Young-diagram inequalities for the SU(4) bond-alternating diamond chain

For each n ∈ ℤ, the sites aₙ, bₙ and cₙ have four states (colours), P swaps two sites, and

H = Σₙ [4 [P(aₙ, bₙ) + P(aₙ, cₙ)] + 8 [P(bₙ, aₙ₊₁) + P(cₙ, aₙ₊₁)] − P(bₙ, cₙ)].

Bound the ground-state energy per cell, e, in exact rationals.

Bounds and percentage ranges are rounded outwards (lower ends down, upper ends up), but values after ≈ are rounded to the nearest. The gap and percentages come from the printed bounds.

Averaged over n, let x = ⟨P(aₙ, bₙ) + P(aₙ, cₙ)⟩/2, y = ⟨P(bₙ, aₙ₊₁) + P(cₙ, aₙ₊₁)⟩/2 and z = ⟨P(bₙ, cₙ)⟩, so that e = 8x + 16y − z. A block here is two groups of sites, with one coupling inside each and one between them. The sum P(A) of all swaps in a group equals Σ(column − row) over the boxes of its Young diagram, which has at most four rows and is written by row lengths. The swaps across are P(A; B) = P(A ∪ B) − P(A) − P(B), and α⊗β → γ gives the diagrams of A, B and A ∪ B. A block's lowest level, averaged over its images under the lattice's symmetries, is a linear inequality on the means, and a linear program combines these.

Single bonds give x ≥ −1, y ≥ −1 and z ≤ 1, so e ≥ −8 − 16 − 1 = −25.

Blocks of three sites:
- 2P(b₁, c₁; a₂) − P(b₁, c₁) is least for [11]⊗[1] → [111], at 2(−3 + 1) − (−1) = −3, tied with [2]⊗[1] → [21], so 4y − z ≥ −3 (the last optimum had −5).
Then e = 8x + 12y + (4y − z) ≥ −8 − 12 − 3 = −23. An optimal point is x = −1, y = −1, z = −1. Such blocks of four gain nothing in x, y and z alone.

Blocks of five sites:
- P(b₁, c₁, b₂, c₂; a₂) is least for [211]⊗[1] → [2111], at −5 + 2 = −3, so x + y ≥ −3/2 (was −2).
Then e = 8(x + y) + 4y + (4y − z) ≥ −12 − 4 − 3 = −19. An optimal point is x = −1/2, y = −1, z = −1. Such blocks of six gain nothing in x, y and z alone.

Bring in the uncoupled p = ⟨P(bₙ, cₙ₊₁) + P(cₙ, bₙ₊₁)⟩/2 and q = ⟨P(bₙ, bₙ₊₁) + P(cₙ, cₙ₊₁)⟩/2, which must cancel in the end:
- 3P(b₁, c₁, b₂; a₂) − P(b₁, c₁, b₂) is least for [111]⊗[1] → [1111], at 3(−6 + 3) − (−3) = −6, tied with [21]⊗[1] → [211] and [3]⊗[1] → [31], so 3x + 6y − z − p − q ≥ −6.
- P(b₁, c₁, a₂, b₂, c₂) is least in [2111], at −1 − 2 − 3 + 1 = −5, so x + y + z + p + q ≥ −5/2.
- P(a₁, a₂, b₂, c₂; b₁, c₁) is least for [211]⊗[2] → [2211], at −5 + 2 − 1 = −4, tied with [22]⊗[11] → [2211], [22]⊗[2] → [222] and [31]⊗[11] → [3111], so x + y + p + q ≥ −2.
Then e = 2(3x + 6y − z − p − q) + (3/2)(x + y + z + p + q) + (1/2)(x + y + p + q) + (1/2)(4y − z) ≥ −12 − 15/4 − 1 − 3/2 = −73/4 = −18.25. An optimal point is x = −19/32, y = −7/8, z = −1/2, p = −1/64, q = −33/64.

Bring in the uncoupled r = ⟨P(aₙ, aₙ₊₁)⟩ and t = ⟨P(bₙ, aₙ₊₂) + P(cₙ, aₙ₊₂)⟩/2, which must cancel in the end:
- 4P(b₁, c₁, b₂, c₂; a₂) − P(b₁, c₁, b₂, c₂) is least for [211]⊗[1] → [2111], at 4(−5 + 2) − (−2) = −10, tied with [31]⊗[1] → [311] and [4]⊗[1] → [41], so 4x + 4y − z − p − q ≥ −5.
- 3P(b₁, c₁, a₃; a₂, b₂, c₂) + P(b₁, c₁, a₃) + 3P(a₂, b₂, c₂) is least for [21]⊗[111] → [2211], at 3(−5 − 0 + 3) + 0 + 3×(−3) = −15, tied with [21]⊗[21] → [2211] and [3]⊗[111] → [3111], so 6x + 12y + 4z + 6p + 6q + 3r + 2t ≥ −15.
- 2P(a₁, a₂; b₁) − P(a₁, a₂) is least for [11]⊗[1] → [111], at 2(−3 + 1) − (−1) = −3, tied with [2]⊗[1] → [21], so 2x + 2y − r ≥ −3.
- −3P(b₁, c₁, a₂; a₃) + P(b₁, c₁, a₂) is least for [111]⊗[1] → [211], at −3(−2 + 3) + (−3) = −6, tied with [21]⊗[1] → [31] and [3]⊗[1] → [4], so 2y + z − 3r − 6t ≥ −6.
Then e = (4/3)(3x + 6y − z − p − q) + (16/51)(4x + 4y − z − p − q) + (14/51)(6x + 12y + 4z + 6p + 6q + 3r + 2t) + (28/51)(2x + 2y − r) + (83/153)(4y − z) + (14/153)(2y + z − 3r − 6t) ≥ −8 − 80/51 − 70/17 − 28/17 − 83/51 − 28/51 = −893/51 ≈ −17.5098. An optimal point is x = −31/51, y = −41/51, z = −11/51, p = −2/51, q = −20/51, r = 3/17, t = 31/51.

All two-group blocks of up to six among seven consecutive sites (ordered a₁, b₁, c₁, a₂, …), with 11 unknowns, stay at −893/51. The uncoupled p, q, r and t were picked with hindsight, by trying subsets of the means in this program's certificate.

From above, take products of antisymmetrized blocks. A swap is −1 inside one, and between blocks its mean is the chance of equal colours. Periods of 1, 2, 3 and 4 cells were searched.
- Single sites, repeated every cell: give colour 1 to a₁ and colour 2 to b₁, c₁. Then x = 0, y = 0 and z = 1, so e ≤ −1.
- Pairs, repeated every two cells: antisymmetrize c₁a₂ in colours {1, 2} and c₂a₃ in colours {1, 3}; give colour 4 to b₁, b₂. Then x = (2×0 + 2×1/4)/4 = 1/8, y = (−2×1 + 2×0)/4 = −1/2 and z = 0, so e ≤ −7.
- Up to four sites, repeated every two cells: antisymmetrize b₁c₁a₂ in colours {1, 2, 3} and b₂c₂a₃ in colours {1, 2, 4}. Then x = 2/9, y = −1 and z = −1, so e ≤ −119/9 ≈ −13.2222.

Numerically, weighted clusters of 8 sites certify e ≥ −16.332 (1 s for the best cluster tried), and a matrix-product state of bond dimension 32 certifies e ≤ −15.268 (11 s). The gap between the rational bounds −893/51 and −119/9 is 4.29, about 20% of the best upper bound's depth below the infinite-temperature energy of 5.75. By the numerical bounds, the rational lower bound's own error is 27 to 53% of that gap.

The matrix-product state has x = −0.23911, y = −0.89717, z = −0.99875, p = 0.18741, q = 0.18775, r = 0.09917 and t = 0.29524 (uncertified). Its excess over −893/51, which includes its own error, is the sum of each inequality's slack times its multiplier:

inequality | slack | multiplier | product
3x + 6y − z − p − q ≥ −6 | 0.52324 | 4/3 | 0.6977
4x + 4y − z − p − q ≥ −5 | 1.07847 | 16/51 | 0.3383
6x + 12y + 4z + 6p + 6q + 3r + 2t ≥ −15 | 1.94325 | 14/51 | 0.5334
2x + 2y − r ≥ −3 | 0.62827 | 28/51 | 0.3449
4y − z ≥ −3 | 0.41007 | 83/153 | 0.2225
2y + z − 3r − 6t ≥ −6 | 1.13796 | 14/153 | 0.1041

These products, from the rounded means, add up to 2.2409.

With coupling J on the z bonds, e = 8x + 16y + Jz. Keep to coupled pairs. Other blocks then matter too:
- 2P(b₁, c₁; a₁) − P(b₁, c₁) is least for [11]⊗[1] → [111], at 2(−3 + 1) − (−1) = −3, tied with [2]⊗[1] → [21], so 4x − z ≥ −3.

J | optimal x, y, z | e ≥
−32 to −6 | −1/2, −1/2, 1 | −12 + J
−6 to −2 | −3/4, −3/4, 0 | −18
−2 to 0 | −1/2, −1, −1 | −20 − J